Weighted clusters for the spin-1/2 ring-exchange model on the J₁–J₂ triangular lattice, J = (1, 1), K = −0.2

Spins 1/2 sit on the infinite J₁–J₂ triangular lattice. Its 2D cell has one site (A), and A(1,0) is A shifted by (1,0) cells. Each cell's six bonds form two symmetry classes:
class 1, J₁ = 1: A–A(1,0), A–A(0,1), A–A(1,−1) (first neighbours, making a connected net)
class 2, J₂ = 1: A–A(1,1), A–A(2,−1), A–A(1,−2) (second neighbours, making separate nets)
H = Σ J Sᵢ·Sⱼ + K Σ R counts each bond once, with K = −0.2 and ħ = 1. Each cell has a term R on the rings A–A(0,1)–A(1,0)–A(1,−1), A–A(0,1)–A(1,1)–A(1,0) and A–A(1,−1)–A(2,−1)–A(1,0). It is the cyclic permutation of the four spins plus its inverse. Bound the ground-state energy per site, e.

Bounds are rounded outwards (lower ones down, upper ones up), and a tiny safety margin can shift even round values. Gaps and percentages come from the printed numbers.

Let c₁, c₂ be the means of ⟨S·S⟩ over each class and r that of ⟨R⟩ over the rings. Then e = 3c₁ + 3c₂ − 0.6 r. One bond has S·S = −3/4, 1/4 at total spin 0, 1, with levels −0.75, 0.25. R lies between −2 and 2. Term by term, e ≥ −6 × 0.75 − 3 × 0.4 = −5.7000.

Any state bounds e from above. These repeat a unit along the given cell vectors, perhaps with commuting or disjoint gates on top, so that interval arithmetic can evaluate them on the infinite lattice.
optimized unit | repeated by | e ≤
three unentangled spins | (1,0) (1,−3) | −0.6 + 10⁻⁶
one 15-site cluster | (4,−3) (1,3) | −0.6598
one 15-site cluster joined by three 4-site and one 3-site gate | (4,−3) (1,3) | −0.6792

For Anderson's cluster bound, spread one cell's total couplings, 3 for c₁, 3 for c₂ and −0.6 for r, over the matching terms in a cluster, to make an operator W. Averaged over its symmetry copies, ⟨W⟩ = e in the ground state, so e ≥ λ for its lowest eigenvalue λ. The weights can be tuned, and other terms added with weights that cancel over equivalent places, since neither changes that average. These are six of 46 clusters tried with tuned weights, each the best trade-off of bound and simplicity in its size range, except V, picked as a weaker contrast:
I, A with five of its twelve neighbours: A, A(−1,0), A(0,−1), A(−1,1), A(0,1), A(1,−1)
II, A with six of its twelve neighbours and one further site: A, A(−1,0), A(0,−1), A(−1,1), A(1,0), A(0,1), A(1,−1), A(−2,0)
III, a square with seven of its 23 neighbours: A, A(1,0), A(0,2), A(−1,2), A(0,1), A(1,1), A(−1,1), A(−1,0), A(2,0), A(1,2), A(−2,2)
IV, A with its twelve neighbours: A, A(1,0), A(−1,0), A(0,1), A(0,−1), A(1,−1), A(−1,1), A(1,1), A(−1,−1), A(2,−1), A(−2,1), A(1,−2), A(−1,2)
V, a tetrahedron with nine of its 21 neighbours: A, A(1,0), A(0,−1), A(−1,1), A(2,0), A(0,−2), A(−2,2), A(1,1), A(−1,−1), A(2,−1), A(−2,1), A(1,−2), A(−1,2)
VI, A with its twelve neighbours and one further site: A, A(−1,0), A(0,−1), A(−1,1), A(1,0), A(0,1), A(1,−1), A(−2,0), A(−1,−1), A(−2,1), A(1,−2), A(−1,2), A(1,1), A(2,−1)

The table has certified lower bounds on e, with the number of free weights in brackets. The gap is from a row's best bound to the best trial state's energy, relative to 0.5292, that state's depth below the infinite-temperature energy −0.15.
cluster | sites | bonds by class | equal weights | tuned weights | added pair terms | added four-site terms | gap | seconds
I | 6 | 9+4 | −1.3511 | −1.1468 (7) | none free | −1.0139 (18) | 63% | 0.1
II | 8 | 13+8 | −1.2011 | −0.9702 (14) | −0.9687 (16) | −0.9617 (69) | 53% | 0.4
III | 11 | 20+12 | −1.0874 | −0.8949 (10) | −0.8935 (14) | −0.8638 (142) | 35% | 8
IV | 13 | 24+18 | −1.0336 | −0.8473 (5) | −0.8458 (6) | −0.8214 (52) | 27% | 9
V | 13 | 18+15 | −1.9972 | −1.1110 (6) | −1.0949 (10) | −1.0168 (83) | 64% | 23
VI | 14 | 27+20 | −1.0154 | −0.8360 (33) | −0.8342 (52) | not run | 29% | 13
On IV, tuned weights close 53% of the gap from −1.0336, added pair terms 0.42% and added four-site terms 6.9%. The 11 sites of III beat the 13 of V by 0.153.

Number the sites of IV from 1 to 13. Each row's terms share its weight evenly.
for | terms | equal weight | mean in a ground state of that W | tuned weight
c₁ | 1–2, 1–3, 1–4, 1–5, 1–6, 1–7 | 0.75 | 0.030 | 1.42
c₁ | 2–4, 2–6, 3–5, 3–7, 4–7, 5–6 | 0.75 | 0.010 | 1.04
c₁ | 2–8, 2–10, 3–9, 3–11, 4–8, 4–13, 5–9, 5–12, 6–10, 6–12, 7–11, 7–13 | 1.5 | −0.079 | 0.54
c₂ | 1–8, 1–9, 1–10, 1–11, 1–12, 1–13 | 1 | −0.093 | 1.85
c₂ | 2–5, 2–7, 3–4, 3–6, 4–6, 5–7 | 1 | −0.204 | 0.76
c₂ | 8–10, 8–13, 9–11, 9–12, 10–12, 11–13 | 1 | −0.346 | 0.39
r | 1–4–2–6, 3–5–6–1, 3–7–1–5, 3–7–4–1, 5–1–2–6, 7–1–2–4 | −0.3 | 0.503 | −0.26
r | 1–4–8–2, 1–6–10–2, 5–1–6–12, 7–13–4–1, 9–3–1–5, 11–3–1–7 | −0.3 | 0.501 | −0.34
Equal weights let c₂ be −0.346 on 8–10 but −0.093 on the equivalent 1–8. Tuning gives these two terms the weights 0.065 and 0.31, and both means become −0.155 in a mixture of the tuned W's lowest states. For total Sᶻ = 1/2, 3/2, 5/2, 7/2, 9/2, W's lowest levels are −0.8476, −0.8476, −0.8190, −0.7759, −0.5793, and no other sector goes below the least of them. With these rounded weights, interval Cholesky factorization proves W ≥ −0.8477, so e ≥ −0.8477. The table's −0.8473 comes from a separate certificate, with the weights tuned to seven decimals.

That optimum still tells apart operators that the lattice makes equivalent. Added terms equalize the set below.
added terms | mean beforehand | weight
S·S on 2–3, 4–5, 6–7 | 0.093 | 0.09
S·S on 2–12, 2–13, 3–12, 3–13, 4–10, 4–11, 5–10, 5–11, 6–8, 6–9, 7–8, 7–9 | 0.051 | −0.09
The eight earlier weights are now 1.62, 0.9, 0.48, 1.86, 0.73, 0.41, −0.27, −0.33. With this rounding, W ≥ −0.8459, so e ≥ −0.8459, a gain of 0.0018. The table's −0.8458 comes from a separate certificate, with the weights tuned to seven decimals.

The best lower bound is the table's entry for IV with added four-site terms, whose certificate isn't printed. So −0.8214 ≤ e ≤ −0.6792, which is 0.0792 to 0.2214 below the unentangled state's −0.6. Diagonalizing 18 sites with periods (5,−3) (1,3) gives an uncertified −0.7794.
uncertified mean | optimum of cluster IV | best trial state | difference × coefficient in e
c₁ | −0.0596 | −0.0366 | 0.0690
c₂ | −0.1566 | −0.1315 | 0.0753
r | 0.2876 | 0.2918 | −0.0025
The last column adds up to 0.1418, which differs from cluster IV's gap of 0.1422 owing to rounding.

Retuning cluster IV, without added terms, at other values of K gives these bounds, beside its uncertified means:
K | e ≥ | c₁ | c₂ | r
−0.8 | −3.3001 | 0.25 | 0.25 | 2.00
−0.6 | −2.1001 | 0.25 | 0.25 | 2.00
−0.4 | −1.1695 | 0.06 | −0.14 | 0.78
0 | −0.8236 | −0.11 | −0.17 | −0.21
0.2 | −1.1899 | −0.10 | −0.13 | −0.83
0.6 | −2.3157 | −0.11 | −0.08 | −0.98
Used as a trial state at another K, the original ground state has energy e + (3r)(K + 0.2), which can't be below that row's bound. Since e ≤ −0.6792, K = 0 gives r ≥ (−0.8236 + 0.6792)/0.6 ≥ −0.241 and K = −0.4 gives r ≤ (−1.1695 + 0.6792)/(−0.6) ≤ 0.818.